Borromean windows of ABCD and its parts, in soft-core wells

Particles move in the three-dimensional continuum at zero total momentum, with H = Σkᵢpᵢ² + gΣxᵢⱼ v(rᵢⱼ), p = −i∇ and v(r) = 2 exp(−(r/0.5)²) − exp(−r²). Here k = ħ²/2m is 1/10 for A, 1 for B, 1/3 for C and 1/3 for D, and x is 1 for AB, 0.33 for AC, 0.39 for AD, 0 for BC, 0.61 for BD and 0.61 for CD. For ABC, ABD, ACD, BCD and ABCD, numbered as written, bound the critical g above which H has negative spectrum. Which can be bound while none of their parts is?

Bounds are rounded outwards (lower ones down, upper ones up), which can only narrow a proved window. The table's ratios come from the printed bounds, and are also rounded outwards.

Counting nodes at zero energy shows that p² + gv first binds at g₀ ∈ [4.1876, 4.1877]. So a pair binds at g₀(kᵢ + kⱼ)/x, which is in [4.606, 4.607] for AB, [5.498, 5.499] for AC, [4.652, 4.653] for AD, [9.153, 9.154] for BD and [4.576, 4.577] for CD.
If the kinetic energy T is at least Σaᵢⱼpᵢⱼ², with each pᵢⱼ conjugate to rᵢⱼ, then H ≥ 0 for g ≤ g₀ min(a/x). The naive shares (kᵢ + kⱼ)/(number of bodies − 1) drop each pair's overall motion, and Hall and Post's (kᵢ + kⱼ)(mᵢ + mⱼ)/Σm do not. Better still, take a simplex with squared edges Dᵢⱼ, put (Dⱼₗ − Dᵢₗ)/2Dᵢⱼ of each spectator's pₗ into pᵢⱼ, match T whenever pᵢ = −pⱼ and the rest vanish, and tune D until a is nearly proportional to x. Shares and their equations are exact rationals, used unrounded, and decimals of a/x are rounded down. In the other direction, a trial state has negative energy above g = ⟨T⟩/⟨−Σxv⟩.

ABC. For AB and AC, the naive a/x = (11/20, 0.6565) gives 2.303, and Hall and Post's (0.8642, 1.219) gives 3.618. Better, C's motion relative to AB has the kinetic coefficient 14/33, which its own pairs can share, and that holds them unbound up to g₀ × (14/33)/0.33 ≥ 5.383. So AB's bound, 4.606, applies to ABC too.

ABD. For AB, AD and BD, the naive a/x = (11/20, 5/9, 1.092) gives 2.303, and Hall and Post's (0.8642, 1.031, 0.6245) gives 2.615. Edges D₁₂ = 80, D₁₃ = 52 and D₂₃ = 106 give p₁₂ = (p₁ − p₂)/2 + (27/80)p₃, p₁₃ = (p₁ − p₃)/2 + (1/4)p₂ and p₂₃ = (p₂ − p₃)/2 − (7/53)p₁. Matching needs
a₁₂ + (1/16) a₁₃ + 0.3995 a₂₃ ≈ 1.1
0.0264 a₁₂ + a₁₃ + 0.1354 a₂₃ ≈ 0.4333
0.7014 a₁₂ + (9/16) a₁₃ + a₂₃ ≈ 1.333
so T ≈ 0.8643 p₁₂² + 0.3378 p₁₃² + 0.5371 p₂₃². Now a/x ≥ (0.8643, 0.8661, 0.8804), and nothing binds up to 3.619.

ACD. For AC, AD and CD, the naive a/x = (0.6565, 5/9, 0.5464) gives 2.288, and Hall and Post's (1.066, 0.9027, 0.4098) gives only 1.716. Edges D₁₂ = 40, D₁₃ = 37 and D₂₃ = 47 give p₁₂ = (p₁ − p₂)/2 + (1/8)p₃, p₁₃ = (p₁ − p₃)/2 + (7/74)p₂ and p₂₃ = (p₂ − p₃)/2 − (3/94)p₁. Matching needs
a₁₂ + 0.1644 a₁₃ + 0.2829 a₂₃ ≈ 0.4333
(9/64) a₁₂ + a₁₃ + 0.2191 a₂₃ ≈ 0.4333
(25/64) a₁₂ + 0.3535 a₁₃ + a₂₃ ≈ 0.6667
so T ≈ 0.2537 p₁₂² + 0.2962 p₁₃² + 0.4628 p₂₃². Now a/x ≥ (0.7687, 0.7596, 0.7587), and nothing binds up to 3.177.

BCD. For BD and CD, the naive a/x = (1.092, 0.5464) gives 2.288, and Hall and Post's (1.249, 0.9367) gives 3.922. Better, B's motion relative to CD has the kinetic coefficient 7/6, which its own pairs can share, and that holds them unbound up to g₀ × (7/6)/0.61 ≥ 8.009. So CD's bound, 4.576, applies to BCD too.

ABCD. For AB, AC, AD, BD and CD, the naive a/x = (11/30, 0.4377, 10/27, 0.7285, 0.3642) gives 1.525, and Hall and Post's (0.7117, 1.004, 0.8496, 0.5143, 0.3857) gives 1.615. Edges D₁₂ = 356, D₁₃ = 101, D₁₄ = 90, D₂₃ = 416, D₂₄ = 395 and D₃₄ = 118 give p₁₂ = (p₁ − p₂)/2 + (315/712)p₃ + (305/712)p₄, p₁₃ = (p₁ − p₃)/2 + (30/101)p₂ + (14/101)p₄, p₁₄ = (p₁ − p₄)/2 + (13/60)p₂ + (17/180)p₃, p₂₃ = (p₂ − p₃)/2 − (255/832)p₁ − (277/832)p₄, p₂₄ = (p₂ − p₄)/2 − (133/395)p₁ − (149/395)p₃ and p₃₄ = (p₃ − p₄)/2 − (11/236)p₁ − (21/236)p₂. Matching needs
a₁₂ + 0.0412 a₁₃ + 0.0803 a₁₄ + 0.6504 a₂₃ + 0.7001 a₂₄ + 0.0018 a₃₄ ≈ 1.1
0.0033 a₁₂ + a₁₃ + 0.1645 a₁₄ + 0.0374 a₂₃ + 0.0016 a₂₄ + 0.2988 a₃₄ ≈ 0.4333
0.0051 a₁₂ + 0.1306 a₁₃ + a₁₄ + 0.00070 a₂₃ + 0.0267 a₂₄ + 0.2056 a₃₄ ≈ 0.4333
0.8881 a₁₂ + 0.6353 a₁₃ + 0.0149 a₁₄ + a₂₃ + 0.7695 a₂₄ + 0.3469 a₃₄ ≈ 1.333
0.8619 a₁₂ + 0.0251 a₁₃ + 0.5136 a₁₄ + 0.6938 a₂₃ + a₂₄ + 0.1689 a₃₄ ≈ 1.333
0.00020 a₁₂ + 0.4078 a₁₃ + 0.3534 a₁₄ + 0.0279 a₂₃ + 0.0151 a₂₄ + a₃₄ ≈ 0.6667
so T ≈ 0.7442 p₁₂² + 0.2458 p₁₃² + 0.2914 p₁₄² + 0.0007411 p₂₃² + 0.4585 p₂₄² + 0.4564 p₃₄². Now a/x ≥ (0.7441, 0.7448, 0.7471, 0.7516, 0.7481), and nothing binds up to 3.115.

Sums of correlated Gaussians (their number and time in brackets) give upper bounds. A cluster also has negative spectrum once any part of it does, which gives the better upper bound 4.607 for ABC (from AB) and 4.577 for BCD (from CD). The last column is the critical g relative to the g at which one of the cluster's pairs first binds, so it is at most 1.
cluster | critical g ≥ | ≤, small basis | ≤, large basis | ratio
ABC | 4.606 | 4.658 (8, 0.08 s) | 4.615 (32, 0.7 s) | [0.999, 1.000]
ABD | 3.619 | 4.380 (8, 0.1 s) | 4.259 (32, 0.6 s) | [0.785, 0.925]
ACD | 3.177 | 3.886 (8, 0.1 s) | 3.804 (32, 0.7 s) | [0.694, 0.832]
BCD | 4.576 | 4.625 (8, 0.07 s) | 4.586 (32, 0.7 s) | [0.999, 1.000]
ABCD | 3.115 | 3.919 (10, 0.1 s) | 3.795 (48, 1.3 s) | [0.680, 0.830]
ABC has exactly the critical g of AB, and so no window. ABD is bound with no bound part for 4.259 < g ≤ 4.606. ACD is bound with no bound part for 3.804 < g ≤ 4.576. BCD has exactly the critical g of CD, and so no window. ABCD has negative spectrum before any pair does, but ACD is only excluded up to 3.177, so which of them binds first is undecided.